The one-dimensional soft-Coulomb model of [H–He–H]⁺

Three electrons on a continuous line repel by w(r) = 1/√(r² + 1), in atomic units. Fixed nuclei of charges 1, 2 and 1 at x = −2.25, 0.25 and 2.25 attract each with v(x) = −1/√((x + 2.25)² + 1) − 2/√((x − 0.25)² + 1) − 1/√((x − 2.25)² + 1). E is the lowest doublet, and E′ the second doublet. Nuclear repulsion is not included.

Bounds, including those on v and orbital energies, are rounded outwards (lower ones down, upper ones up). Gaps come from the printed numbers.

Cutting the line at ±12 with Neumann conditions can only lower E, and v ≥ −0.342 outside. With one, two or three electrons out there, their repulsion dropped and the rest bounded as below, the energy is at least −4.063 − 0.342 = −4.405, −2.376 − 2 × 0.342 = −3.060 or −3 × 0.342 = −1.026. So a lower bound for |x| < 12 holds on the whole line, up to −4.405.

At the nuclei, v(−2.25) = −1 − 2/√7.25 − 1/√21.25 = −1.960, v(0.25) = −1/√7.25 − 2 − 1/√5 = −2.819 and v(2.25) = −1/√21.25 − 2/√5 − 1 = −2.111. Inside the cuts, orbitals 1 to 4 have energies of at least −2.376, −1.803, −1.445, −1.034. Dropping w gives E ≥ −2 × 2.376 − 1.803 = −6.555.

A preliminary trial state gives E ≤ −4.96. Bazley's inequality w ≥ P[P(w + c)⁻¹P]⁻¹P − c holds for any projection P and shift c > 0. If P keeps the orbital products with energy under the cutoff −4.96 + 3c, all others stay at or above −4.96, and a finite matrix gives the bound. Projected singly, the pairs in the orbitals (1,1,2), even or odd under exchange, would trade means for harmonic means:
pair | number | ⟨w⟩ | 1/⟨1/(w + 0.2)⟩ − 0.2
(1,1) even | 1 | 0.731 | 0.675
(1,2) odd | 1.5 | 0.552 − 0.103 ≈ 0.449 | 0.413
(1,2) even | 0.5 | 0.552 + 0.103 ≈ 0.655 | 0.587
First order is about −6.555 + 0.731 + 1.5 × 0.449 + 0.5 × 0.655 ≈ −4.823. The cutoff −4.36 keeps 41 doublets and gives −4.978. The best trial state's main configurations in the first eight orbitals have these uncertified weights.
orbitals | energy | in that matrix's lowest state | in the best trial state
(1,1,2) | −2 × 2.376 − 1.803 = −6.555 | 0.8127 | 0.8037
(1,2,3) | −2.376 − 1.803 − 1.445 = −5.624 | 0.0780 | 0.0834
(1,1,4) | −2 × 2.376 − 1.034 = −5.786 | 0.0691 | 0.0714
(1,1,3) | −2 × 2.376 − 1.445 = −6.197 | 0.0349 | 0.0343
(1,3,4) | −2.376 − 1.445 − 1.034 = −4.855 | 0.0011 | 0.0015
(2,2,4) | −2 × 1.803 − 1.034 = −4.640 | 0.0008 | 0.0010
(2,3,3) | −1.803 − 2 × 1.445 = −4.693 | 0.0008 | 0.0009
all others | – | 0.0026 | 0.0038

Rayleigh–Ritz with walls at ±12 gives upper bounds, and gaps are relative to w's effect, 1.59.
c | cutoff | Neumann states | lower | upper | gap | time
0.2 | −4.36 | 41 | −4.978 | −4.966 | 0.75% | 30 ms
0.5 | −3.46 | 117 | −4.9720 | −4.9680 | 0.25% | 50 ms
1 | −1.96 | 460 | −4.96992 | −4.96898 | 0.059% | 0.12 s
1.5 | −0.46 | 1156 | −4.96948 | −4.96915 | 0.021% | 0.59 s
So −4.96948 ≤ E ≤ −4.96915. Removing electrons in turn (the least spin is lowest, by Lieb–Mattis) leaves [H–He–H]²⁺ in [−4.06289, −4.06287], costing 0.90626 to 0.90661, then [H–He–H]³⁺ in [−2.37575, −2.37574], costing 1.68712 to 1.68715.

The same method encloses the other state.
state | bound without w (inside the cuts) | main orbitals and weight | lower | upper | minus E
second doublet | −6.197 | (1,1,3), 65% | −4.73043 | −4.73006 | [0.23872, 0.23942]

Moving the three nuclei gives:
spacings | nuclear repulsion | that plus E | E′ − E
1.5, 1 | 2w(1) + 2w(1.5) + w(2.5) = 2.8950 | [−2.8456, −2.8439] | [0.3806, 0.3839]
2, 1.5 | 2w(1.5) + 2w(2) + w(3.5) = 2.2785 | [−3.0604, −3.0591] | [0.3189, 0.3216]
2.5, 2 | 2w(2) + 2w(2.5) + w(4.5) = 1.854139 | [−3.11535, −3.11501] | [0.23872, 0.23942]
3, 2.5 | 2w(2.5) + 2w(3) + w(5.5) = 1.5541 | [−3.09993, −3.09920] | [0.16452, 0.16726]
4, 3.5 | 2w(3.5) + 2w(4) + w(7.5) = 1.1667 | [−3.0215, −3.0201] | [0.0705, 0.0737]
So along this path the total has a local minimum between (2, 1.5) and (3, 2.5).